A Delsarte–Yudin test of an eigenspace embedding of the doubly truncated Witt graph as a ground state of −ln r on S²⁰

N = 330 classical particles lie on the unit sphere in ℝ²¹, and r is the chord between two. The energy E sums −ln r over all 54285 pairs, and E₀ is its minimum. The candidate is the vertices of the doubly truncated Witt graph, which is distance-regular with intersection array {7, 6, 4, 4; 1, 1, 1, 6}, projected on the eigenspace −4 of its adjacency matrix and normalized.

Bounds are rounded outwards (lower ones down, upper ones up). Unlike other decimals, differences from a bound (also as percentages) use its printed value, and shares of the slack are rounded so that they add up.

A vertex has 7, 42, 168, 112 others at graph distances 1, 2, 3, 4. The eigenvalue equation for the inner products t_i at distance i reads 7t₁ = −4, 1 + 6t₂ = −4t₁, t₁ + 2t₂ + 4t₃ = −4t₂, t₂ + 2t₃ + 4t₄ = −4t₃, so they are −4/7, 3/14, −5/28, 3/14. Their squares sum to 110/7 over all vertices, which confirms the dimension 330/(110/7) = 21.

With t = x·y = 1 − r²/2, a pair has f(t) = −½ ln(2 − 2t). The zonal polynomials of S²⁰ are P₁ = t, P₂ = (21t² − 1)/20, P₃ = (23t³ − 3t)/20, P₄ = (575t⁴ − 138t² + 3)/440, P₅ = (135t⁵ − 50t³ + 3t)/88, … Decimals are calculated from unrounded values, and then rounded.
t | partners n | f | P₂ | P₃ | P₄ | P₅
−4/7 | 7 | −0.5725662 | 41/140 | −221/1715 | 4201/96040 | −233/33614
−5/28 | 168 | −0.4287251 | −37/2240 | 1777/87808 | −0.0018542 | −0.0031309
3/14 | 154 | −0.2259926 | −1/560 | −1143/54880 | −7419/1536640 | 10359/4302592
So E/N = ½ Σ n f = −55.41832. The candidate's structure factors S_k = 1 + Σ n P_k are S₁ = 0, S₂ = 0, S₃ = 2277/7840, S₄ = 22055/87808, S₅ = 279675/351232, so it's a 2-design. Any configuration's S_k are sums of squares, and for h = Σ c_k P_k,
2E/N = 330c₀ − h(1) + Σ n (f − h) + Σ_(k≥1) c_k S_k.
A bound needs h ≤ f and c₁, c₂, … ≥ 0.

Interpolating f at its own −4/7, −4/7, −5/28, −5/28, 3/14, 3/14 gives Newton coefficients −0.5725662, 0.3181818, 0.1220775, 0.06571736, 0.05532228, 0.05198599, and h = −0.333895 + 0.5236437 P₁ + 0.2667271 P₂ + 0.1661709 P₃ + 0.09348003 P₄ + 0.03388716 P₅. It proves E₀/N ≥ −55.4677, and misses the candidate by (c₃S₃ + c₄S₄ + c₅S₅)/2 ≈ 0.0494.

In an ideal 4-design, the 329 partners would have Σt = −1, Σt² = 103/7, Σt³ = −1, Σt⁴ = 169/161. Radau quadrature puts them at −1 and the roots of 276t² + 11t − 12, that is at −1, −0.2294, 0.1895, with weights 0.4, 150.09, 178.51. Let h touch f nearby. The divided differences of f at −1, −1/4, −1/4, 1/5, 1/5 are
order 0: −0.6931472, −0.4581454, −0.4581454, −0.2350018, −0.2350018
order 1: 0.3133358, 0.4, 0.4958746, 0.625
order 2: 0.1155523, 0.2130546, 0.2869454
order 3: 0.08125187, 0.1642019
order 4: 0.06912502
Newton's products expand as
t + 1 = 1 + P₁
(t + 1)(t + 1/4) = 25/84 + (5/4) P₁ + (20/21) P₂
(t + 1)(t + 1/4)² = 15/112 + (255/368) P₁ + (10/7) P₂ + (20/23) P₃
(t + 1)(t + 1/4)²(t − 1/5) = 1/161 + (11/92) P₁ + (67/140) P₂ + (26/23) P₃ + (88/115) P₄
So h = −0.3341096 + 0.5223434 P₁ + 0.2592052 P₂ + 0.1487951 P₃ + 0.05289567 P₄. The slack f − h = (t + 1)(t + 1/4)²(t − 1/5)² f⁽⁵⁾(ξ)/120 is nonnegative, like every derivative of f. Hence E₀/N ≥ (330c₀ − h(1))/2 ≈ (330 × (−0.3341096) − 0.6491298)/2, and
−55.4527 ≤ E₀/N ≤ −55.4183.

These bounds differ by 0.0344, which is 6.7% of the 0.515 saved over random positions. Of the slack, 9.9% comes from t = −4/7, 7.0% from t = −5/28, 0.8% from t = 3/14, 62.9% from S₃ and 19.4% from S₄.

Lower degrees give −57.3 (degree 1, contacts at −0.003), −56.11 (degree 2, contacts at −1, 0.042) and −55.464 (degree 3, contacts at −0.246, 0.181).